The Neumann gap of a polyomino of 24 squares

· · · · · · A B ·
· · C D E F G · ·
· · H I J K L · ·
· · · M N O P Q R
S T U V W · · · ·
· · · · X · · · ·

With ∂ψ/∂n = 0 on the boundary of these 24 unit squares, the continuum −∇² has λ₁ = 0. Bound λ₂. Where does the comparison with a graph lose?

Bounds are rounded outwards (lower ones down, upper ones up). Widths come from the printed bounds.

Let m be the mean of ψ on a square. Over adjacent pairs, Σ(m − m′)² ≤ ∫|∇ψ|², and the variance within the squares is at most ∫|∇ψ|²/π². Adding the variances between and within them gives 1/λ₂ ≤ 1/a + 1/π², where a is the gap of the squares' graph Laplacian.

Dropping CH, DI, FK, GL, MN, NO, OP and VW leaves a tree. Join every pair of squares by its path. By Cauchy–Schwarz, 24/a is at most the largest total length of the paths through one link.

link | smaller side | sizes | each side's summed distances to it | total length
IJ | HIMSTUV | 7, 17 | 16, 43 | 7×17 + 17×16 + 7×43 = 692
EJ | ABCDEFG | 7, 17 | 13, 46 | 7×17 + 17×13 + 7×46 = 662
JK | KLOPQR | 6, 18 | 11, 49 | 6×18 + 18×11 + 6×49 = 600
IM | MSTUV | 5, 19 | 10, 61 | 5×19 + 19×10 + 5×61 = 590
MV | STUV | 4, 20 | 6, 80 | 4×20 + 20×6 + 4×80 = 520
KL | LPQR | 4, 20 | 6, 68 | 4×20 + 20×6 + 4×68 = 472
EF | ABFG | 4, 20 | 6, 66 | 4×20 + 20×6 + 4×66 = 464
UV | STU | 3, 21 | 3, 100 | 3×21 + 21×3 + 3×100 = 426
LP | PQR | 3, 21 | 3, 88 | 3×21 + 21×3 + 3×88 = 390
FG | ABG | 3, 21 | 3, 86 | 3×21 + 21×3 + 3×86 = 384
TU | ST | 2, 22 | 1, 121 | 2×22 + 22×1 + 2×121 = 308
JN | NWX | 3, 21 | 3, 60 | 3×21 + 21×3 + 3×60 = 306
PQ | QR | 2, 22 | 1, 109 | 2×22 + 22×1 + 2×109 = 284
AG | AB | 2, 22 | 1, 107 | 2×22 + 22×1 + 2×107 = 280
NW | WX | 2, 22 | 1, 81 | 2×22 + 22×1 + 2×81 = 228
DE | CD | 2, 22 | 1, 73 | 2×22 + 22×1 + 2×73 = 212
ST | S | 1, 23 | 0, 143 | 23 + 143 = 166
QR | R | 1, 23 | 0, 131 | 23 + 131 = 154
AB | B | 1, 23 | 0, 129 | 23 + 129 = 152
WX | X | 1, 23 | 0, 103 | 23 + 103 = 126
CD | C | 1, 23 | 0, 95 | 23 + 95 = 118
KO | O | 1, 23 | 0, 77 | 23 + 77 = 100
HI | H | 1, 23 | 0, 75 | 23 + 75 = 98

So a ≥ 6/173 and λ₂ ≥ 0.0345. The full Laplacian has the diagonal (2, 1, 2, 3, 3, 3, 3, 2, 4, 4, 4, 3, 3, 4, 3, 3, 2, 1, 1, 2, 2, 3, 3, 1). With 0.121 taken off it, the pivots are 1.88, 0.347, 1.88, 2.35, 2.45, 2.47, 1.13, 1.20, 2.01, 2.48, 2.61, 1.12, 2.02, 2.15, 0.878, −2.78, 2.24, 0.432, 0.879, 0.741, 0.530, 0.626, 1.16, 0.014. Only P's is negative, so a > 0.121 and λ₂ ≥ 0.119. From above, try a bilinear ψ with these corner values:

  ·   ·   ·   ·   ·   ·  −9 −10 −10   ·
  ·   ·   0  −1  −2  −4  −8  −9 −10   ·
  ·   ·   0   0  −1  −4  −6  −7   ·   ·
  ·   ·   0   1   1  −2  −5  −8 −10 −11
 24  22  17   8   4   1  −5  −8 −10 −11
 24  22  17  11   6   5   ·   ·   ·   ·
  ·   ·   ·   ·   6   6   ·   ·   ·   ·

Summed from A to X, ∫|∇ψ|² = (12 + 4 + 4 + 12 + 40 + 64 + 30 + 4 + 16 + 78 + 52 + 28 + 190 + 108 + 144 + 54 + 24 + 6 + 24 + 150 + 360 + 160 + 82 + 4)/6 = 275, ∫ψ² = (2922 + 3424 + 4 + 42 + 292 + 1120 + 2040 + 4 + 10 + 120 + 676 + 1534 + 532 + 90 + 342 + 1548 + 2928 + 3972 + 19056 + 13764 + 6498 + 1972 + 616 + 1192)/36 = 10783/6 and ∫ψ = 1. Without its mean, ψ gives λ₂ ≤ 0.154. On triangles of diameter h, Crouzeix–Raviart elements with Liu's correction, and conforming linear ones, give these lower and upper bounds:

h | edges | lower | upper | width/upper | time
1 | 161 | 0.130 | 0.152 | 14% | 10 ms
1/2 | 610 | 0.1359 | 0.1446 | 6.0% | 30 ms
1/4 | 2372 | 0.1383 | 0.1418 | 2.5% | 50 ms
1/8 | 9352 | 0.1393 | 0.1407 | 1.0% | 0.4 s (also bounding λ₃ to λ₆)

Test each step on an accurate normalized trial state, of energy 0.1400 (uncertified). Its Σ(m − m′)² is 0.1224, which is 87% of that energy. Its means carry 98.9% of the norm, and their Rayleigh quotient on the graph is 0.124, against a ≈ 0.121. The largest jumps in m are 0.15 at UV, 0.14 at TU, 0.096 at MV and 0.091 at NO.